The 2sσ level of SN²²⁺ at R = 0.8 bohr

An electron in ℝ³ has H = −½Δ − 16/r_A − 7/r_B in atomic units, with A and B fixed 0.8 apart. In ξ = (r_A+r_B)/0.8 and η = (r_B−r_A)/0.8, 2sσ has axial angular momentum m = 0, one node in ξ and no node in η. We enclose the 2sσ eigenvalue E.

Bounds are rounded outwards (lower ones down, upper ones up). Gaps and percentages come from the printed numbers, unless stated otherwise.

At R = 0 the level is the 2s state of charge 23, at −529/8. At large R, 2sσ becomes A's n = 2 parabolic state with n₁ = 1, n₂ = 0, at −32. The multipole series −32 − 7/R + 21/(16R²) − 21/(128R³) estimates −39.020, without proof.

With E = −(25/8)p², 2r_Ar_B(H−E) splits into
X = −∂(ξ²−1)∂ + p²(ξ²−1) − 18.4ξ on ξ > 1 and Y = −∂(1−η²)∂ + p²(1−η²) − 7.2η on |η| < 1.
Let α be X's second eigenvalue, and β Y's lowest. Both grow with p, and they cancel at the p of 2sσ. So any p and λ with α ≥ λ ≥ −β prove E ≥ −(25/8)p², and the reverse inequalities prove the reverse.

For a lower bound take p = 3.55 and λ = 0.2, and put ν = 18.4/2p = 184/71 and x = 7.1(ξ−1). Expand in Laguerre functions, f = e^(−x/2) Σ cₖLₖ(x). X is the diagonal 14.2(k+1/2) − ν(ν−1) − 18.4, plus D†D with D = x d/dx + x/2 − 113/71. D†D is a sum of squares that link neighbouring k. Dropping the squares that reach k ≥ 3 can only lower X − 0.2. It leaves a diagonal tail ≥ 26.9 and this form, exact in the proof and rounded here:
−15.62c₀² − 1.425c₁² + 12.78c₂² + (1.592c₀ + c₁)² + (0.5915c₁ + 2c₂)².
Gaussian elimination, here and below on the exact form, gives the pivots −13.1 (c₀), 0.119 (c₁), 5.00 (c₂). Each negative one counts an eigenvalue under λ, and with one negative pivot, α ≥ 0.2.

On series Σ (2l+1)uₗPₗ(η) of Legendre polynomials, Y + 0.2 has the form Σ [(2l+1)(l²+l−7)uₗ² + 7.2(l+1)(uₗ−uₗ₊₁)² + 12.6025(l+1)(l+2)(uₗ−uₗ₊₂)²/(2l+3)]. Dropping the squares that reach l ≥ 6 leaves a tail ≥ 35 and this symmetric 6×6 band matrix:
l | diagonal | to l+1 | to l+2 | pivot
0 | 8.602 | −7.2 | −8.402 | 8.60
1 | 21.72 | −14.4 | −15.12 | 15.7
2 | 61.01 | −21.6 | −21.60 | 23.5
3 | 128.5 | −28.8 | −28.01 | 38.1
4 | 203.4 | −36 | – | 63.7
5 | 317.0 | – | – | 181
With no negative pivot, β ≥ −0.2 and E ≥ −(25/8)(3.55)² ≥ −39.39.

For an upper bound keep every square, but set the coefficients with k ≥ 3 or l ≥ 6 to zero, which can only raise α and β. At p = 3.52, λ = 0.1 and ν = 115/44, X − 0.1 gives
−15.68c₀² − 1.597c₁² + 12.48c₂² + (1.614c₀ + c₁)² + (0.6136c₁ + 2c₂)² + (−0.3864c₂)²,
with pivots −13.1 (c₀), −0.0217 (c₁), 85.9 (c₂), so α < 0.1. Y + 0.1 gives Σ [(2l+1)(l²+l−7.1)uₗ² + 7.2(l+1)(uₗ−uₗ₊₁)² + 12.3904(l+1)(l+2)(uₗ−uₗ₊₂)²/(2l+3)], which is about −3.0 at (u₀, u₁, u₂, u₃, u₄, u₅) = (18, 13, 7, 3, 1, 0). So β < −0.1 and E < −38.72.

Keeping N Laguerre and L Legendre terms, and tuning p, gives these bounds on E. The spreads are the distances between the two bounds on α, and on β, at the true p.
N | L | α spread | β spread | lower | upper | gap/(−E) | time
0 | 0 | – | – | −66.2 | none | – | 7 ms
3 | 2 | 0.0008 | 9 | −56.9 | −32.7 | 62% | 10 ms
3 | 4 | 0.0008 | 2 | −43.0 | −38.5 | 12% | 9 ms
3 | 6 | 0.0008 | 0.05 | −39.16 | −39.03 | 0.33% | 8 ms
3 | 8 | 0.0008 | 0.0003 | −39.0504 | −39.0478 | 0.0067% | 10 ms
4 | 10 | 1×10⁻⁵ | 8×10⁻⁷ | −39.048328 | −39.048302 | 6.7×10⁻⁵% | 9 ms
5 | 10 | 3×10⁻⁷ | 8×10⁻⁷ | −39.0483106 | −39.0483082 | 6.1×10⁻⁶% | 9 ms
The first row, with no squares, solves 6p + 9.2/p − 84.64/p² = 25.6. With long cuts but one whole group of squares omitted, the bound is −50.5 without p²(1−η²) (29% too low), −42.2 without D†D (8.1% too low) and −41.8 without 7.2(1−η) (7.0% too low). The estimate −39.020 was 0.073% too high.

Uncertified, the eigenfunctions of X and Y for 2sσ have ⟨ξ⟩ = 1.427, ⟨ξ²⟩ = 2.158, ⟨η⟩ = 0.859 and ⟨η²⟩ = 0.758. So ⟨1/r_A⟩ = (5/2)(1.427 + 0.859)/(2.158 − 0.758) = 4.08, ⟨1/r_B⟩ = (5/2)(1.427 − 0.859)/(2.158 − 0.758) = 1.01. Their unrounded values give ⟨−½Δ⟩ = 33.4 and, by the virial theorem, dE/dR = 7.1.

Stretching SN²²⁺ in 2sσ, cuts that reach a gap of 0.01% before rounding give:
R | p | N | L | E
0.4 | 1.9 | 4 | 6 | [−43.824, −43.821]
0.8 | 3.5 | 3 | 8 | [−39.051, −39.047]
1.2 | 5.2 | 3 | 9 | [−37.029, −37.026]
2 | 8.4 | 3 | 11 | [−35.197, −35.194]
3 | 12 | 3 | 13 | [−34.197, −34.193]
6 | 24 | 3 | 18 | [−33.133, −33.130]